A sum of squares for two coupled anharmonic coordinates

(a) A particle in two dimensions has H = −∇² + V with V = x⁴/2 − x²y²/4 + 9y⁴ + 4xy² (ħ²/2m = 1). E₀ is its lowest energy. Enclose E₀ between a sum of squares and a Gaussian.
(b) As in (a), with V = x⁴/2 − x²y²/2 + 9y⁴ + 4xy².

Bounds are rounded outwards (lower ones down, upper ones up). Gaps and percentages come from the rounded numbers as printed.

(a) For any real vector field W, H = ΣAᵢ†Aᵢ + U with Aᵢ = ∂ᵢ + Wᵢ and U = V + div W − |W|². So E₀ ≥ min U.

W = (x/2, y/2) has div W = 1 and |W|² = x²/4 + y²/4, so
  U = x⁴/2 − x²y²/4 + 9y⁴ + 4xy² − x²/4 − y²/4 + 1
    = (1/2)(x² − 3y²/4 − 3/4)² + (279/32)(y² + 16x/93 − 7/93)² + (1/2)(xy + y)² + (15/62)(x + 7/15)² + 37/60
and E₀ ≥ 37/60 > 0.61.

W = (x/2, 3y/2) has div W = 2 and |W|² = x²/4 + 9y²/4, so
  U = x⁴/2 − x²y²/4 + 9y⁴ + 4xy² − x²/4 − 9y²/4 + 2
    = (1/2)(x² − 3y²/4 − 3/4)² + (279/32)(y² + 16x/93 − 53/279)² + (1/2)(xy + y)² + (15/62)(x + 53/45)² + 577/540
and E₀ ≥ 577/540 > 1.06.

W = (2x/3 + 1/3, 4y/3) has div W = 2 and |W|² = 4x²/9 + 16y²/9 + 4x/9 + 1/9, so
  U = x⁴/2 − x²y²/4 + 9y⁴ + 4xy² − 4x²/9 − 16y²/9 − 4x/9 + 17/9
    = (1/2)(x² − 3y²/4 − 7/9)² + (279/32)(y² + 16x/93 − 412/2511)² + (1/2)(xy + y)² + (7/93)(x + 20/63)² + 6859/5103
and E₀ ≥ 6859/5103 > 1.34.

W = (2y² + x, 3y/2) has div W = 5/2 and |W|² = 4y⁴ + 4xy² + x² + 9y²/4, so
  U = x⁴/2 − x²y²/4 + 5y⁴ − x² − 9y²/4 + 5/2
    = (1/2)(x² − y²/4 − 1)² + (159/32)(y² − 40/159)² + 268/159
and E₀ ≥ 268/159 > 1.68.

Upper bound. Let ψ² be Gaussian with variances (α, β) and mean (x₀, 0), so that its kinetic energy is 1/(4α) + 1/(4β). Here ⟨V⟩ = x₀⁴/2 + 3x₀²α + 3α²/2 − x₀²β/4 − αβ/4 + 27β² + 4x₀β. With α = 1/3, β = 1/6 and x₀ = −1/3, E₀ ≤ (3/4 + 3/2) + (23/81 − 1/54 + 3/4 − 2/9) = 493/162 < 3.05.

So 1.68 ≤ E₀ ≤ 3.05, a gap of 46% of the zero-point energy (3.01). Numerically (uncertified) E₀ ≈ 2.889. On the same scale the lower bounds 0.61, 1.06, 1.34 and 1.68 miss it by 76%, 61%, 51% and 40%, and the upper by 5.3%.

(b) W = (x/2, y/2) has div W = 1 and |W|² = x²/4 + y²/4, so
  U = x⁴/2 − x²y²/2 + 9y⁴ + 4xy² − x²/4 − y²/4 + 1
    = (1/2)(x² − y² − 3/4)² + (17/2)(y² + 3x/17 − 3/34)² + (1/2)(xy + y)² + (4/17)(x + 9/16)² + 37/64
and E₀ ≥ 37/64 > 0.57.

W = (x/2, 3y/2) has div W = 2 and |W|² = x²/4 + 9y²/4, so
  U = x⁴/2 − x²y²/2 + 9y⁴ + 4xy² − x²/4 − 9y²/4 + 2
    = (1/2)(x² − y² − 3/4)² + (17/2)(y² + 3x/17 − 7/34)² + (1/2)(xy + y)² + (4/17)(x + 21/16)² + 61/64
and E₀ ≥ 61/64 > 0.95.

W = (2x/3 + 1/3, 4y/3) has div W = 2 and |W|² = 4x²/9 + 16y²/9 + 4x/9 + 1/9, so
  U = x⁴/2 − x²y²/2 + 9y⁴ + 4xy² − 4x²/9 − 16y²/9 − 4x/9 + 17/9
    = (1/2)(x² − 5y²/6 − 7/9)² + (623/72)(y² + 120x/623 − 298/1869)² + (1/3)(xy + y)² + (23/1869)(x + 244/69)² + 251/207
and E₀ ≥ 251/207 > 1.21.

W = (2y² + x, 3y/2) has div W = 5/2 and |W|² = 4y⁴ + 4xy² + x² + 9y²/4, so
  U = x⁴/2 − x²y²/2 + 5y⁴ − x² − 9y²/4 + 5/2
    = (1/2)(x² − y²/2 − 1)² + (39/8)(y² − 11/39)² + 503/312
and E₀ ≥ 503/312 > 1.61.

Upper bound. Here ⟨V⟩ = x₀⁴/2 + 3x₀²α + 3α²/2 − x₀²β/2 − αβ/2 + 27β² + 4x₀β. With α = 1/3, β = 1/6 and x₀ = −1/3, E₀ ≤ (3/4 + 3/2) + (23/81 − 1/27 + 3/4 − 2/9) = 245/81 < 3.03.

So 1.61 ≤ E₀ ≤ 3.03, a gap of 47% of the zero-point energy (3.00). Numerically (uncertified) E₀ ≈ 2.860. On the same scale the lower bounds 0.57, 0.95, 1.21 and 1.61 miss it by 76%, 64%, 55% and 42%, and the upper by 5.7%.